Frustrated array of π junctions on the hyperkagome lattice: moment bootstrap

On the infinite hyperkagome lattice (corner-sharing triangles in three dimensions), each site has a phase θ and an integer charge n = −i∂/∂θ. A site has 4 neighbours. With θ_ij = θ_i − θ_j,
H = ½ Σ n_i² + ¼ Σ_⟨ij⟩ cos θ_ij.
Bound the ground-state energy per site, e.

Bounds and proved ranges are rounded outwards (lower ends down, upper ends up). Gaps come from the rounded bounds.

A first lower bound is an uncertainty relation. Let C + iS = −¼ Σ_j exp i(θ − θ_j) around a site, so that C² + S² ≤ 1. For A = n − i(0.6)S, A†A ≥ 0 reads n² ≥ 0.6C − 0.36S². A site's energy is at least ½n² − ½C ≥ 0.18C² − 0.2C − 0.18, so e ≥ −53/225.

Trial states give the upper bounds 0.0001 from a mean-field product with |⟨exp iθ⟩| = 0.004 to 0.01; −0.0258 from a product of clusters of 4 sites.

The bootstrap works with the moments of a large periodic lattice's ground state, which stays a ground state when averaged over the space group, complex conjugation, the global phase and (θ, n) → (−θ, −n). Let 1 be a neighbour of site 0, with a prime for another such neighbour, and average over the choices. Products are Weyl-ordered. Then
e = ½⟨n²⟩ + ½⟨cos(θ₀ − θ₁)⟩.
Minimizing this under constraints that the ground state obeys gives a lower bound. For any operators O, the matrix ⟨O†O′⟩ is positive (positivity), and ⟨[H, O]⟩ = 0 (stationarity). As no O can lower the energy, the matrix G(O, O′) = ½⟨O†[H, O′] + O′†[H, O]⟩ is positive too (stability). For example,
⟨[H, n₀ exp i(θ₀ − θ₁)]⟩ = 1/8 + (3/8)⟨cos(θ₁ − θ₁′)⟩ − ⟨n₀n₁ cos(θ₀ − θ₁)⟩ + ⟨n₀² cos(θ₀ − θ₁)⟩ − (1/8)⟨cos(2θ₀ − 2θ₁)⟩ − (3/8)⟨cos(2θ₀ − θ₁ − θ₁′)⟩ = 0
G(n, n) = −½⟨cos(θ₀ − θ₁)⟩
G(exp(iθ), exp(iθ)) = 1/2
G(n exp(iθ), n exp(iθ)) = 1/8 + (3/2)⟨n²⟩ − ½⟨cos(θ₀ − θ₁)⟩
G(exp(iθ), n exp(iθ)) = 1/4 + ⟨n²⟩

The first rung is positivity for the operators 1, n₀, and n_j and exp ±iθ_0j for the 4 neighbours j of site 0. Later rungs add stationarity and stability, which grow with the moments in use, and these groups of operators (not counting any that the first rung has):
phases (29 operators): exp iθ within three steps
far (28 operators): n and exp iθ_ij on bonds with an end within one step
two-step (28 operators): exp iθ_ik for two-step paths ijk that contain site 0
doubles (44 operators): exp 2iθ_ij on bonds at site 0, and exp ±i(θ_ji + θ_jk) for paths ijk that contain site 0
kicks (26 operators): exp iθ_i times 1, n_i, n_j or exp iθ_ij on the same bonds
currents (16 operators): n_i exp ±iθ_ij there
Each dual certificate is checked in interval arithmetic. Its residual is controlled by a priori bounds from ⟨n²⟩ ≤ 1.0, which holds because e is at most the energy of n = 0.

Each row keeps the earlier constraints. Where there was a choice, the first column shows the gap that each candidate would leave, and the best was taken. Gaps to −0.0258 are relative to the best trial state's gain over the state n = 0, which is 0.0258.
gap if added | added | moments | largest matrix | e ≥ | gap | seconds (other candidates excluded)
– | first rung | 11 | 14 | −0.0985 | 282% | 0.008
phases 282%, far 264%, two-step 221%, doubles 182%, kicks 156%, currents 158%, stationarity 282%, stability 282% | kicks | 33 | 26 | −0.0661 | 156% | 0.02
phases 155%, far 156%, two-step 156%, doubles 148%, currents 156%, stationarity 153%, stability 156% | doubles | 128 | 58 | −0.0640 | 148% | 0.06
phases 146%, far 143%, two-step 134%, currents 126%, stationarity 145%, stability 148% | currents | 139 | 74 | −0.0584 | 126% | 0.07
phases 123%, far 120%, two-step 112%, stationarity 126%, stability 123% | two-step | 252 | 102 | −0.0547 | 112% | 0.2
phases 112%, far 111%, stationarity 111%, stability 111% | far | 339 | 126 | −0.0544 | 111% | 0.3
phases 111%, stationarity 110%, stability 110% | stationarity | 339 | 126 | −0.0542 | 110% | 0.4
phases 110%, stability 109% | stability | 642 | 126 | −0.0539 | 109% | 1
– | phases | 841 | 126 | −0.0537 | 108% | 2
The last rung has 85 stationarity equations. Its gap is 122% without currents, 116% without doubles, 113% without two-step, 110% without stability, 110% without stationarity, 109% without far, 109% without phases and 109% without kicks.

Some optimal moments of the first and last rungs follow. They are uncertified, and quantities at an optimum use their unrounded values. Extremizing a moment on the last rung, with the energy held below the best trial state's, proves a range for it. A dash marks a first-rung moment that isn't in e.
moment | first rung | last rung | proved range
⟨n²⟩ | 0.09 | 0.09 | 0.05 to 0.21
⟨cos(θ₀ − θ₁)⟩ | −0.29 | −0.20 | −0.26 to −0.11
⟨n₀n₁⟩ | – | −0.02 | −0.07 to 0.04
⟨cos(2θ₀ − 2θ₁)⟩ | – | 0.001 | −0.07 to 0.09
At the last optimum, G(exp(iθ), n exp(iθ))² ≤ G(exp(iθ), exp(iθ)) G(n exp(iθ), n exp(iθ)) reads 0.344² ≤ 0.500 × 0.366. In all, −0.0537 ≤ e ≤ −0.0258. Fitted to the last rung's moments, the operator A ≈ n₀ + 0.23i Σ_j sin θ_0j + 0.0061i Σ_j sin 2θ_0j has ⟨A†A⟩ = 0.0024 before rounding, against 0.094 for its first term alone, so its square is a nearly tight constraint.

With kicks, doubles, currents, two-step and far added, at other Josephson couplings:
factor | e ≥ | trial state's e | ⟨n²⟩
1/4 | −0.0038 | −0.0018 | 0.0006 to 0.022
1/2 | −0.0147 | −0.0070 | 0.002 to 0.081
2 | −0.175 | −0.098 | 0.02 to 0.54
4 | −0.49 | −0.38 | 0.11 to 0.85